Local-energy lower bounds in the M = 0⁺ sector of charges −3, −1, +4 with masses 2, 1, 12 in a plane

Particles 1, 2 and 3 have charges −3, −1, +4 and masses 2, 1, 12, and move in a continuous plane, with 1/r potentials. With ħ = 1,
H = p₁²/4 + p₂²/2 + p₃²/24 − 12/r₁ − 4/r₂ + 3/r₁₂,
where r₁ and r₂ are measured from particle 3 and p₃ = −p₁ − p₂.
The M = 0⁺ sector has angular momentum 0 and even parity under reflection. Its continuum starts at E∞ = −493.71428571…, the 1s energy of the pair (1, 3), whose reduced mass is 12/7. Bound the bottom E₁ of its spectrum from below without knowing any higher level, with gaps relative to the binding energy B = E∞ − E₁.

Bounds and the final range are rounded outwards (lower ends down, upper ends up). Gaps come from the printed numbers.

Barta's inequality. Take φ = exp(−S), which needn't be normalizable. Writing ψ = φf gives ⟨H⟩ = ∫ |φ|² Σᵢ|∇ᵢf|²/(2mᵢ) + ⟨Hφ/φ⟩, so E₁ is at least the infimum of the local energy Hφ/φ = V + Σᵢ(ΔᵢS − |∇ᵢS|²)/(2mᵢ). The poles of the potential V cancel if S's slope in each distance is exactly that pair's reduced mass times its attraction, divided by ½ (in a plane), here (12/7) × 12/0.5, (12/13) × 4/0.5 and −(2/3) × 3/0.5. That gives S₀ = (288/7)r₁ + (96/13)r₂ − 4r₁₂ and, with θᵢ the angle at particle i,
Hφ/φ = −48708/91 + (576/7) cos θ₁ + (384/13) cos θ₂ − (2304/91) cos θ₃.
This is least on a straight line, since a stationary triangle would need all three cosines' coefficients to share a strict sign. With particle 1, 2 or 3 in the middle it is −55812/91, −46212/91 or −36228/91, so E₁ ≥ −55812/91. Dropping the repulsion and p₃² gives −608, which is better. From above, 111 Hylleraas terms give E₁ ≤ −495.762, which sets the scale B ≈ 2.048.

Cubic corrections. Take S = S₀ + P/(ℓ² + r₁² + r₂²) with ℓ = 0.04, where the cubic P leaves those slopes unchanged wherever two particles meet. Hφ/φ is concave in P, so the best P solves a convex problem. Its terms were dropped one at a time, always the one least missed on a sample of triangles. The table admits them in the reverse order, and gives the best bound so far:
term added | E₁ ≥ | gap/B
r₂(r₁² − r₁₂²) | −55812/91 | 57
r₁₂² | −579.6 | 41
r₁³ | −530.9 | 17
[r₁r₂(r₁ + r₂ − r₁₂) + r₁₂(r₁² + r₂²)/2] | −524.4 | 14
r₁(r₂² − r₁₂²) | −522.8 | 13
r₁₂³ | −522.2 | 13
r₂³ | −516 | 9.9
r₂² | −510.8 | 7.3
r₁² | −508.5 | 6.2
r₁₂(r₁² − r₂²) | −507.7 | 5.8
With all the terms, ℓ = 0.02 gives −510.4, ℓ = 0.09 gives −513.2 and ℓ = 0.2 gives −527.5.

Certificates. Clearing denominators turns Hφ/φ − E into a polynomial of degree 11, and its Bernstein coefficients are checked to be nonnegative on boxes of size and shape that cover all triangles, however large. With P's coefficients rounded, which can cost a little,
P = 0.11r₁₂² − 2.6r₂(r₁² − r₁₂²) proves E₁ ≥ −580.9;
P = 0.069r₁₂² − 2.7r₁³ − 1.9r₂(r₁² − r₁₂²) proves E₁ ≥ −532;
P = 0.14r₁² + 0.079r₂² + 0.017r₁₂² − 5.4r₁³ − 1.9r₂³ − 1.2r₁₂³ − 1.9r₁(r₂² − r₁₂²) − 3.4r₂(r₁² − r₁₂²) + 3.1[r₁r₂(r₁ + r₂ − r₁₂) + r₁₂(r₁² + r₂²)/2] proves E₁ ≥ −509.1. On a few triangles, the local energy of S₀ compares as follows with that for the last P, whose three parts use the unrounded slopes:
r₁, r₂, r₁₂ | Hφ/φ for S₀ | S's three slopes | V | terms linear in S | quadratic term | Hφ/φ
0.01, 0.02, 0.02 | −495 | 41.7, 8.38, −2.63 | −1250 | 1370 | −523 | −403
0.01, 0.02, 0.03 | −398 | 41.8, 9.06, −2.50 | −1300 | 1443 | −453 | −310
0.02, 0.01, 0.01 | −508 | 40.7, 7.92, −3.25 | −700.0 | 786.6 | −511.4 | −424.8
0.02, 0.1, 0.1 | −501 | 40.7, 5.25, 0.410 | −610 | 608 | −503 | −505
0.03, 0.04, 0.05 | −462 | 39.2, 7.82, −1.04 | −440 | 424 | −464 | −480
0.04, 0.05, 0.01 | −613 | 39.0, 7.26, −3.11 | −80 | 144 | −540 | −476
0.05, 0.02, 0.04 | −485 | 36.9, 8.39, −1.77 | −365.0 | 406.4 | −428.7 | −387.3
0.06, 0.08, 0.1 | −462 | 37.2, 7.15, −0.102 | −220 | 190 | −429 | −459

What holds the cubic bound down at ℓ = 0.04. The dual optimum (uncertified) is a distribution over the triangles where Hφ/φ is least. Each row merges nearby triangles and shows the heaviest:
weight | r₁, r₂, r₁₂
47% | infinitely large, as 0.02 : 1.00 : 1.00
34% | 0.0231, 0.0759, 0.0901
6% | 0.0187, 0.0187, ≈ 0 (flat)
6% | 0.0065, 0.0532, 0.0467 (flat)
6% | infinitely large, as 1.00 : 1.00 : ≈ 0 (flat)
1% | all others

Higher degrees. Take S = S₀ + P/(ℓ² + r₁² + r₂²)ⁿ, with P of degree 2n + 1 and ℓ from a coarse scan:
n | coefficients | ℓ | E₁ ≥ | gap/B | seconds
1 | 10 | 0.04 | −507.7 | 5.8 | 2
2 | 40 | 0.04 | −497.09 | 0.65 | 10
3 | 98 | 0.06 | −496.017 | 0.12 | 60
So −496.017 ≤ E₁ ≤ −495.762. The binding energy lies between 2.047 and 2.303.